One hole at infinite repulsion on a cube

Seven electrons, at most one to a site, move with the hopping T for each spin, whose one-particle matrix is also called T. For this Hamiltonian H, enclose the lowest eigenvalue E₀, and compare it with the fully polarized states, for
  T = (c₁†c₂ + c₁†c₄ + c₁†c₅ + c₂†c₃ + c₂†c₆ + c₃†c₄ + c₃†c₇ + c₄†c₈ + c₅†c₆ + c₅†c₈ + c₆†c₇ + c₇†c₈ + h.c.)

Split a state by the hole's site. Each hop maps one part unitarily onto another, so by Cauchy–Schwarz the energy is at least that of one particle whose amplitudes are the parts' norms, with every hopping negative (Nagaoka). For a positive vector, the least ratio of image to vector bounds that matrix from below. The negative hoppings map (1, 1, 1, 1, 1, 1, 1, 1) to (−3, −3, −3, −3, −3, −3, −3, −3), so E₀ ≥ −3.

Among polarized electrons the hole moves with −T. Here −T already has only negative hoppings, so a polarized state is a ground state. The amplitudes (1, 1, 1, 1, 1, 1, 1, 1) go to (−3, −3, −3, −3, −3, −3, −3, −3), and ⟨H⟩ = −24/8 = −3. The bounds meet, so E₀ = −3.